Contact wells on a network of wires

(a) A network has the vertices A, B, C, wires of lengths AB = 1 and AC = 1, and two infinite leads at B. A continuous ψ on it has the energy ∫ψ′² − Σgᵢψ(i)², with g = (−2, 2, 1) at the vertices. Enclose the lowest energy E₀.
(b) As in (a), with g = (−2, 2, 3/2).
(c) As in (a), with g = (−2, 2, 2).

Bounds are rounded outwards (lower ones down, upper ones up). Gaps and percentages come from the rounded numbers as printed.

(a) At fixed values v on the wells, the least ∫(ψ′² + κ²ψ²) is κv·Mv. A stretch of length L adds coth κL to M's diagonal at both ends and −1/sinh κL between them, and a half-line adds 1. So E₀ ≥ −κ² exactly when κM − diag g ≥ 0, and as no off-diagonal entry is positive it is enough that κ(Mv)ᵢ ≥ gᵢvᵢ for one positive v. Rational e^κ makes M rational.

κ = ln 5 gives (coth, 1/sinh) = (13/12, 5/12) for L = 1. With v = (1, 1, 1),
  (4/3) ln 5 ≥ −2, as (Mv)₁ = 13/6 − 5/12 − 5/12 = 4/3
  (8/3) ln 5 ≥ 2, as (Mv)₂ = −5/12 + 37/12 = 8/3
  (2/3) ln 5 ≥ 1, as (Mv)₃ = −5/12 + 13/12 = 2/3
so E₀ ≥ −ln²5 > −2.591.

κ = ln(7/3) gives (coth, 1/sinh) = (29/20, 21/20) for L = 1. With v = (1, 1, 4),
  −(47/20) ln(7/3) ≥ −2, as (Mv)₁ = 29/10 − 21/20 − 21/5 = −47/20
  (12/5) ln(7/3) ≥ 2, as (Mv)₂ = −21/20 + 69/20 = 12/5
  (19/4) ln(7/3) ≥ 4, as (Mv)₃ = −21/20 + 29/5 = 19/4
so E₀ ≥ −ln²(7/3) > −0.718.

κ = ln(9/4) gives (coth, 1/sinh) = (97/65, 72/65) for L = 1. Then v = (1, 1, 3) has Mv = (−94/65, 31/13, 219/65), and κv·Mv = (−94/65 + 31/13 + 657/65) ln(9/4) < −2 + 2 + 9 = Σgv². So E₀ ≤ −ln²(9/4) < −0.657.

So −0.718 ≤ E₀ ≤ −0.657, a gap of 8.7% of |E₀|. Numerically (uncertified) E₀ ≈ −0.7011. On the same scale the lower bounds −2.591 and −0.718 miss it by 270% and 2.4%, and the upper by 6.3%.

(b) κ = ln 8 gives (coth, 1/sinh) = (65/63, 16/63) for L = 1. With v = (1, 1, 1),
  (14/9) ln 8 ≥ −2, as (Mv)₁ = 130/63 − 16/63 − 16/63 = 14/9
  (25/9) ln 8 ≥ 2, as (Mv)₂ = −16/63 + 191/63 = 25/9
  (7/9) ln 8 ≥ 3/2, as (Mv)₃ = −16/63 + 65/63 = 7/9
so E₀ ≥ −ln²8 > −4.33.

κ = ln(9/2) gives (coth, 1/sinh) = (85/77, 36/77) for L = 1. With v = (1, 1, 5),
  −(46/77) ln(9/2) ≥ −2, as (Mv)₁ = 170/77 − 36/77 − 180/77 = −46/77
  (29/11) ln(9/2) ≥ 2, as (Mv)₂ = −36/77 + 239/77 = 29/11
  (389/77) ln(9/2) ≥ 15/2, as (Mv)₃ = −36/77 + 425/77 = 389/77
so E₀ ≥ −ln²(9/2) > −2.27.

κ = ln 4 gives (coth, 1/sinh) = (17/15, 8/15) for L = 1. Then v = (1, 0, 5) has Mv = (−2/5, −8/15, 77/15), and κv·Mv = (−2/5 + 77/3) ln 4 < −2 + 75/2 = Σgv². So E₀ ≤ −ln²4 < −1.92.

So −2.27 ≤ E₀ ≤ −1.92, a gap of 17% of |E₀|. Numerically (uncertified) E₀ ≈ −2.051. On the same scale the lower bounds −4.33 and −2.27 miss it by 111% and 11%, and the upper by 6.4%.

(c) κ = ln 12 gives (coth, 1/sinh) = (145/143, 24/143) for L = 1. With v = (1, 1, 1),
  (22/13) ln 12 ≥ −2, as (Mv)₁ = 290/143 − 24/143 − 24/143 = 22/13
  (37/13) ln 12 ≥ 2, as (Mv)₂ = −24/143 + 431/143 = 37/13
  (11/13) ln 12 ≥ 2, as (Mv)₃ = −24/143 + 145/143 = 11/13
so E₀ ≥ −ln²12 > −6.18.

κ = ln 8 gives (coth, 1/sinh) = (65/63, 16/63) for L = 1. With v = (1, 1, 4),
  (50/63) ln 8 ≥ −2, as (Mv)₁ = 130/63 − 16/63 − 64/63 = 50/63
  (25/9) ln 8 ≥ 2, as (Mv)₂ = −16/63 + 191/63 = 25/9
  (244/63) ln 8 ≥ 8, as (Mv)₃ = −16/63 + 260/63 = 244/63
so E₀ ≥ −ln²8 > −4.33.

κ = ln 7 gives (coth, 1/sinh) = (25/24, 7/24) for L = 1. Then v = (1, 0, 7) has Mv = (1/24, −7/24, 7), and κv·Mv = (1/24 + 49) ln 7 < −2 + 98 = Σgv². So E₀ ≤ −ln²7 < −3.78.

So −4.33 ≤ E₀ ≤ −3.78, a gap of 14% of |E₀|. Numerically (uncertified) E₀ ≈ −3.898. On the same scale the lower bounds −6.18 and −4.33 miss it by 59% and 11%, and the upper by 3.0%.